The ground-state spin of Ni₅Cr₄ as a ring of 8 with one edge capped

Sites 1, 2, 5, 6 are Cr³⁺ (s = 3/2); sites 3, 4, 7, 8, 9 are Ni²⁺ (s = 1). H = Σ J Sᵢ·Sⱼ over 10 bonds (model values, cm⁻¹):
J = 20 on 1–8, 1–9, 2–3, 2–9, 3–4, 4–5, 6–7, 7–8
J = 4 on 1–2, 5–6
Without diagonalizing, which total spin from 0 to 11 has the least energy E(S)? M is the total Sᶻ.

Bounds are rounded outwards (lower ones down, upper ones up). Differences and the percentage come from the printed bounds.

Lieb–Mattis fails on the loop 1–2–9–1, with its 3 antiferromagnetic bonds. A best collinear state turns 3, 5, 6, 8, 9 down and frustrates 1–2, 5–6, for an energy −238 + 2×18 = −202 and |M| = 1. A matrix-product state certifies E(0) ≤ −296.38. Any sector with a lower bound above that is out.

Split H − 29M into solvable pieces, whose minima add up to a lower bound. S(A) sums the spins on the sites A, and a ⊗ b → c gives the sizes of two spins and of their sum. M′ is a piece's own M:
  7 S₁·S₈ − 10.5M′ is least at 3/2 ⊗ 1 → 1/2: 7×(−2.5) − 10.5×(1/2) = −22.75; likewise S₂·S₃
  8 S₃·S₄ − 8M′ is least at 1 ⊗ 1 → 0: 8×(−2) − 8×0 = −16; likewise S₇·S₈
  14 S₄·S₅ − 21M′ is least at 1 ⊗ 3/2 → 1/2: 14×(−2.5) − 21×(1/2) = −45.5; likewise S₆·S₇
  4 S₅·S₆ − 8M′ is least at 3/2 ⊗ 3/2 → 1: 4×(−2.75) − 8×1 = −19
  7 S₁·S(8,9) − 10.5M′ is least at 3/2 ⊗ 2 → 1/2: 7×(−4.5) − 10.5×(1/2) = −36.75; likewise S₂·S(3,9)
  6 S₃·S(2,4) is least at 1 ⊗ 5/2 → 3/2: 6×(−3.5) = −21; likewise S₈·S(1,7)
  6 S₄·S(3,5) is least at 1 ⊗ 5/2 → 3/2: 6×(−3.5) = −21; likewise S₇·S(6,8)
  9 S₉·S(1,2) is least at 1 ⊗ 3 → 2: 9×(−4) = −36
  2 S(1,2,9)² − 8M′ is least at spin 1: 2×2 − 8×1 = −4
Bonds in several pieces get their full J: 2×7 + 6 = 20 on 1–8; 9 + 7 + 4 = 20 on 1–9; 8 + 2×6 = 20 on 3–4; 14 + 6 = 20 on 4–5 (and bonds equivalent by symmetry). The pieces' fields total 2×10.5 + 8 = 29 on 1, 2, 3, 8, 9; 21 + 8 = 29 on 4, 5, 6, 7. Subtract the squares' s(s+1) terms, 19. The sum is −2×22.75 − 2×16 − 2×45.5 − 19 − 2×36.75 − 2×21 − 2×21 − 36 − 4 − 19 = −404, so at M = S, E(S) ≥ −404 + 29S. That reaches −296.38 at S ≈ 3.71, and excludes S ≥ 4.

A moment bound minimizes ⟨H⟩ requiring only ⟨O†O⟩ ≥ 0 for spin polynomials O of a given degree (at degree 3, scalars and vectors on connected sites), and that S² acts as S(S+1) in the moments used. Optimality adds two facts about a sector's lowest state: ⟨[H, Sᵢ·Sⱼ×Sₖ]⟩ = 0, and ⟨[O, [H, O]]⟩ ≥ 0 for O = Σ c Sᵢ·Sⱼ. Certified bounds on E(S) (costs are for S = 0), with a dash where one wasn't run:
S | multiplets | degree 1 (20 moments, <0.1 s) ≥ | degree 2 (366, 0.2 s) ≥ | + optimality (366, 0.4 s) ≥ | + degree 3 (913, 1 s) ≥ | trial ≤
0 | 451 | −390.46 | −299.11 | −298.58 | −296.77 | −296.38
1 | 1220 | −384.77 | −294.51 | −293.71 | −291.54 | −288.93
2 | 1650 | −373.01 | −283.77 | – | – | –
3 | 1681 | −354.89 | −265.75 | – | – | –
The spins not listed are already excluded.

Degree 1 removes none; degree 2 removes S = 1, 2 and 3. E(0) is enclosed to 0.39 cm⁻¹ (0.13% of 296.38). So the ground state has S = 0, and not the collinear 1. The lowest level of another spin lies between −291.54 + 296.38 = 4.84 and −288.93 + 296.77 = 7.84 cm⁻¹ higher.

Uncertified, symmetrized ⟨Sᵢ·Sⱼ⟩ at S = 0 in the last relaxation (trial state in brackets), for one bond of each symmetry class: 1.11 (1.13) on 1–2, −2.25 (−2.25) on 1–8, −1.79 (−1.79) on 1–9, −0.99 (−0.98) on 3–4, −2.28 (−2.29) on 4–5, −2.06 (−2.04) on 5–6.